Critical couplings of the Gaussian shell of radius 1, from Birman–Schwinger traces

In the continuum in three dimensions, H = −∇² − g v(r) (ħ = 1, mass ½), with v(r) = e^(−(r − 1)²). Bound states with ℓ = 3 appear at couplings g₁ < g₂ < …. Bound the first two from the sums Tₙ = Σⱼ gⱼ⁻ⁿ, then repeat for ℓ = 4 and for ℓ = 5.

Bounds are rounded outwards (lower ones down, upper ones up). Percentages come from the printed numbers.

At zero energy the radial function is r³f, with f″ + 8f′/r = −g v f and f(0) = 1. It decays when the Jost function D(g) = f(∞) vanishes. Expanding f = Σ(−g)ⁿfₙ gives f₀ = 1 and fₙ₊₁(r) = ∫₀^r s v(s) [1 − (s/r)⁷] fₙ(s) ds/7, and these nested integrals were enclosed with piecewise Taylor polynomials in 0.5 s. With D = Σ(−g)ⁿdₙ:

d₁ = ∫ r v dr/7 ≈ 0.2595701
d₂ ≈ 0.02766509, d₃ ≈ 0.001662075, d₄ ≈ 0.00006475145, d₅ ≈ 1.775486×10⁻⁶, d₆ ≈ 3.619160×10⁻⁸

Decimals are shown rounded, and later steps use unrounded values. D is the determinant Π(1 − g/gⱼ) of a positive kernel, so T₁ = d₁, T₂ = d₁T₁ − 2d₂, and so on by Newton's identities:

T₂ ≈ 0.06737664 − 0.05533018 ≈ 0.01204646
T₃ ≈ 0.0031269013 − 0.0071810307 + 0.0049862242 ≈ 0.0009320948
T₄ ≈ 0.00024194395 − 0.00033326644 + 0.00043142492 − 0.00025900581 ≈ 0.00008109662
T₅ ≈ 7.355779×10⁻⁶, T₆ ≈ 6.786938×10⁻⁷

Positivity means Tₙ^(−1/n) < g₁ < Tₙ₋₁/Tₙ. By Bonferroni's inequalities, the first zero of D cut off at order n is a lower bound for odd n and an upper one for even n. A validated node count gives 10.6887 < g₁ < 10.6888, and brackets give each printed bound's relative error, from the middle of that interval.

n | Tₙ^(−1/n) | Tₙ₋₁/Tₙ | zero at order n
1 | 3.8 (64%) | none | 3.8 (64%)
2 | 9.1 (15%) | 21.6 (102%) | none
3 | 10.23 (4.3%) | 13.0 (22%) | 6.7 (37%)
4 | 10.53 (1.5%) | 11.50 (7.6%) | none
5 | 10.633 (0.52%) | 11.03 (3.2%) | 9.3 (13%)
6 | 10.667 (0.20%) | 10.84 (1.4%) | none

Four traces also define a 2×2 Ritz problem, (T₁ − gT₂)(T₃ − gT₄) = (T₂ − gT₃)², or g² − 90.83627g + 895.4942 = 0. Its roots G₁ ≈ 11.2522 and G₂ ≈ 79.584 give g₁ ≤ 11.26, 1.4 times closer than T₃/T₄, and g₂ ≤ 79.6. Taking G₂⁻⁴ ≈ 2.49×10⁻⁸ out of T₄ raises that trace's bound from 10.53778 to g₁ ≥ 10.53859, which removes 0.54% of its error. Taking G₁⁻³ ≈ 0.00070192 out of T₃ gives g₂ ≥ 16.3, which is 27% below the node count's g₂ ≈ 22.457.

For ℓ = 4, the kernel is [1 − (s/r)⁹]/9:
d₁ = ∫ r v dr/9 ≈ 0.2018879
d₂ ≈ 0.01748378, d₃ ≈ 0.0008812596, d₄ ≈ 0.00002950739
T₂ ≈ 0.0407587098 − 0.0349675654 ≈ 0.005791144
T₃ ≈ 0.00116916177 − 0.00352976355 + 0.00264377869 ≈ 0.0002831769
T₄ ≈ 0.00005716998 − 0.00010125111 + 0.00017791561 − 0.00011802957 ≈ 0.00001580491
Then g² − 136.7716g + 2084.125 = 0, so 15.86 ≤ g₁ ≤ 17.5 and, from T₃, 21.8 ≤ g₂ ≤ 119.4.

For ℓ = 5, the kernel is [1 − (s/r)¹¹]/11:
d₁ = ∫ r v dr/11 ≈ 0.1651810
d₂ ≈ 0.01203752, d₃ ≈ 0.0005219744, d₄ ≈ 0.00001530268
T₂ ≈ 0.027284756 − 0.024075032 ≈ 0.003209724
T₃ ≈ 0.0005301854 − 0.0019883687 + 0.0015659233 ≈ 0.0001077400
T₄ ≈ 0.000017796599 − 0.000038637106 + 0.000086220248 − 0.000061210733 ≈ 4.169008×10⁻⁶
Then g² − 193.3089g + 4225.796 = 0, so 22.13 ≤ g₁ ≤ 25.2 and, from T₃, 28.1 ≤ g₂ ≤ 169.

In these two cases node counts give g₁ ≈ 16.244 and 22.915, and g₂ ≈ 30.160 and 38.973, so g₂/g₁ goes from 2.10 to 1.86 and 1.70. Bargmann's 1/T₁ now falls short of g₁ by 70% and 74%, and T₂^(−1/2) by 19% and 23%. These intervals don't order the second ℓ = 3 level and the first ℓ = 5 level, which the node count puts at g ≈ 22.457 and 22.915.